Klein–Gordon levels of a spinless particle in the Gaussian well, from both sides

In the continuum in two dimensions (ħ = c = 1, unit mass), (E − V)²ψ = (1 − ∇²)ψ with V = −1.4e^(−0.02r²). Bound the lowest positive E for |m| = 2, |m| = 3 and |m| = 4. Errors are relative to the binding energy 1 − E.

Bounds are rounded outwards (lower ones down, upper ones up). Errors come from the printed numbers.

In each sector, and for any φ(r), completing a square gives 1 − ∇² ≥ M = 1 + φ′ + (2|m| + 1)φ/r − φ². A solution needs (E − V)² ≥ M somewhere, and V ≤ 0, so E ≥ inf L with L = V + √M. From above, a trial energy E < 1 is at or above the level once ⟨(E − V)²⟩ ≥ 1 + ⟨p²⟩ in some state, so any reduced radial function u gives E ≤ ⟨V⟩ + √(1 + ⟨p²⟩ − ⟨V²⟩ + ⟨V⟩²). From a simple start, and with coefficients from convex optimization, each step adds the term that does best and can be rounded and proved in interval arithmetic, with near ties going to the shorter formula. A few of the others, picked by rank, are compared with it, using unrounded and uncertified optima. The tables give L at a few radii, the lower bound's error, and the time to round and prove it. Errors are measured from the middle of a validated node count's interval.

Take |m| = 2.
1. With φ = 0.8, M = 4/r + 0.36 and L ≥ 0.127, tightest at r ≈ 3.3.
2. Adding r/(100 + r²) removes 87% of the error. That gain would be 99% as large with r e^(−0.1r) and 18% with 1/(5 + r). With φ = 0.09 + 22.2r/(100 + r²), M = 0.45/r + 0.9919 + 133.2/(100 + r²) − 3.996r/(100 + r²) − 537.24r²/(100 + r²)² and L ≥ 0.1894, tightest at r ≈ 2.9.
3. Adding e^(−0.1r) removes 99% of the error. That gain would be 99% as large with r/√(100 + r²) and 15% with r/(0.25 + r²). With φ = −0.78 + 32.8r/(100 + r²) + 0.79056e^(−0.1r), M = −3.9/r + 0.3916 + 3.9528e^(−0.1r)/r + 1.1542176e^(−0.1r) − 0.6249851136e^(−0.2r) + 196.8/(100 + r²) + 51.168r/(100 + r²) − 51.860736r e^(−0.1r)/(100 + r²) − 1141.44r²/(100 + r²)² and L ≥ 0.19863, tightest at r ≈ 2.6 and 4.7.
4. Adding r/√(100 + r²) removes 80% of the error. That gain would be 99.7% as large with r/(10 + r) and 77% with r e^(−2r). With φ = −0.33 + 32.57r/(100 + r²) + 0.33221e^(−0.1r) − 0.36293r/√(100 + r²), φ′ + 5φ/r = −1.65/r + 130.28(150 + r²)/(100 + r²)² + 0.033221(50/r − 1)e^(−0.1r) − 1.81465(120 + r²)/(100 + r²)^(3/2) and L ≥ 0.198738, tightest at r ≈ 1.7, 3.4 and 5.5.
A node count gives 0.1987656 < E < 0.1987657.
step | L(1) | L(2.3) | L(3.3) | L(4.5) | L(6) | error | time
1 | 0.716 | 0.189 | 0.128 | 0.184 | 0.332 | 9.0% | 10 ms
2 | 0.2613 | 0.1928 | 0.1911 | 0.2054 | 0.2265 | 1.2% | 50 ms
3 | 0.20238 | 0.19865 | 0.19866 | 0.19864 | 0.19918 | 0.017% | 0.2 s
4 | 0.199039 | 0.198749 | 0.198740 | 0.198758 | 0.198785 | 0.0035% | 0.3 s
u = r^(5/2) e^(−0.8r) has ⟨p²⟩ = 0.64, ⟨V⟩ ≈ −1.0413 and ⟨V²⟩ ≈ 1.1371, so the root is about 1.2598 and E ≤ 0.219 (2.5%). u = r^(5/2) e^(−1.4√(r² + 25)) has ⟨p²⟩ ≈ 0.647651, ⟨V⟩ ≈ −1.072824 and ⟨V²⟩ ≈ 1.181407, so the root is about 1.271690 and E ≤ 0.19887 (0.013%). The Schrödinger level, near 0.2472 with its rest mass, is too high by about 6.0%.

Take |m| = 3.
1. With φ = 0.9, M = 6.3/r + 0.19 and L ≥ 0.31, tightest at r ≈ 3.8.
2. Adding r e^(−r) removes 52% of the error. That gain would be 61% as large with e^(−0.5r). With φ = 0.939 − 1.6r e^(−r), M = 6.573/r + 0.118279 − 12.8e^(−r) + 4.6048r e^(−r) − 2.56r²e^(−2r) and L ≥ 0.341, tightest at r ≈ 3.7 and ∞.
3. Adding r/√(4 + r²) removes 41% of the error. That gain would be 84% as large with r/(0.04 + r²). With φ = 3 − 3.74r e^(−r) − 2.065r/√(4 + r²), M = 21/r − 8 − 16.52/√(4 + r²) + 12.39r/√(4 + r²) − 4.264225r²/(4 + r²) + 2.065r²/(4 + r²)^(3/2) − 29.92e^(−r) + 26.18r e^(−r) − 15.4462r²e^(−r)/√(4 + r²) − 13.9876r²e^(−2r) and L ≥ 0.353, tightest at r ≈ 1.9, 4.2 and ∞.
A node count gives 0.3700156 < E < 0.3700157.
step | L(2) | L(2.9) | L(3.9) | L(5.2) | L(7) | error | time
1 | 0.535 | 0.354 | 0.311 | 0.369 | 0.519 | 9.5% | 20 ms
2 | 0.360 | 0.350 | 0.343 | 0.386 | 0.511 | 4.6% | 70 ms
3 | 0.354 | 0.368 | 0.355 | 0.371 | 0.479 | 2.7% | 0.2 s
u = r^(7/2) e^(−0.92r) has ⟨p²⟩ = 0.8464, ⟨V⟩ ≈ −0.9526 and ⟨V²⟩ ≈ 0.9635, so the root is about 1.3380 and E ≤ 0.386 (2.5%). u = r^(7/2) e^(−1.63√(r² + 36)) has ⟨p²⟩ ≈ 0.8563982, ⟨V⟩ ≈ −0.9799831 and ⟨V²⟩ ≈ 0.9941807, so the root is about 1.3500313 and E ≤ 0.370049 (0.0053%).

Take |m| = 4.
1. With φ = 0.88, M = 7.92/r + 0.2256 and L ≥ 0.468, tightest at r ≈ 4.1.
2. Adding r e^(−0.1r) removes 86% of the error. That gain would be 98% as large with r/(100 + r²). The constant drops out. With φ = 0.344r e^(−0.1r), M = 1 + 3.44e^(−0.1r) − 0.0344r e^(−0.1r) − 0.118336r²e^(−0.2r) and L ≥ 0.5205, tightest at r ≈ 4.0.
3. Adding r/(5 + r) removes 41% of the error. That gain would be 79% as large with r/√(25 + r²). With φ = 0.49r e^(−0.1r) − 0.83r/(5 + r), M = 1 + 4.9e^(−0.1r) − 0.049r e^(−0.1r) − 0.2401r²e^(−0.2r) − 8.3/(5 + r) + 0.8134r²e^(−0.1r)/(5 + r) + 0.83r/(5 + r)² − 0.6889r²/(5 + r)² and L ≥ 0.5241, tightest at r ≈ 4.6.
A node count gives 0.5293671 < E < 0.5293672.
step | L(2) | L(3.4) | L(4.5) | L(5.8) | L(8) | error | time
1 | 0.754 | 0.487 | 0.475 | 0.547 | 0.713 | 13% | 20 ms
2 | 0.5631 | 0.5237 | 0.5224 | 0.5372 | 0.5557 | 1.9% | 40 ms
3 | 0.5678 | 0.5318 | 0.5242 | 0.5286 | 0.5394 | 1.1% | 80 ms
u = r^(9/2) e^(−r) has ⟨p²⟩ = 1, ⟨V⟩ ≈ −0.8519 and ⟨V²⟩ ≈ 0.7853, so the root is about 1.3930 and E ≤ 0.542 (2.7%). u = r^(9/2) e^(−1.5√(r² + 25)) has ⟨p²⟩ ≈ 1.0424421, ⟨V⟩ ≈ −0.8858965 and ⟨V²⟩ ≈ 0.8240683, so the root is about 1.4153397 and E ≤ 0.529444 (0.016%).

Without the node counts, the best bounds above put the steps from one of these levels to the next between 0.154 and 0.172, and between 0.154 and 0.177.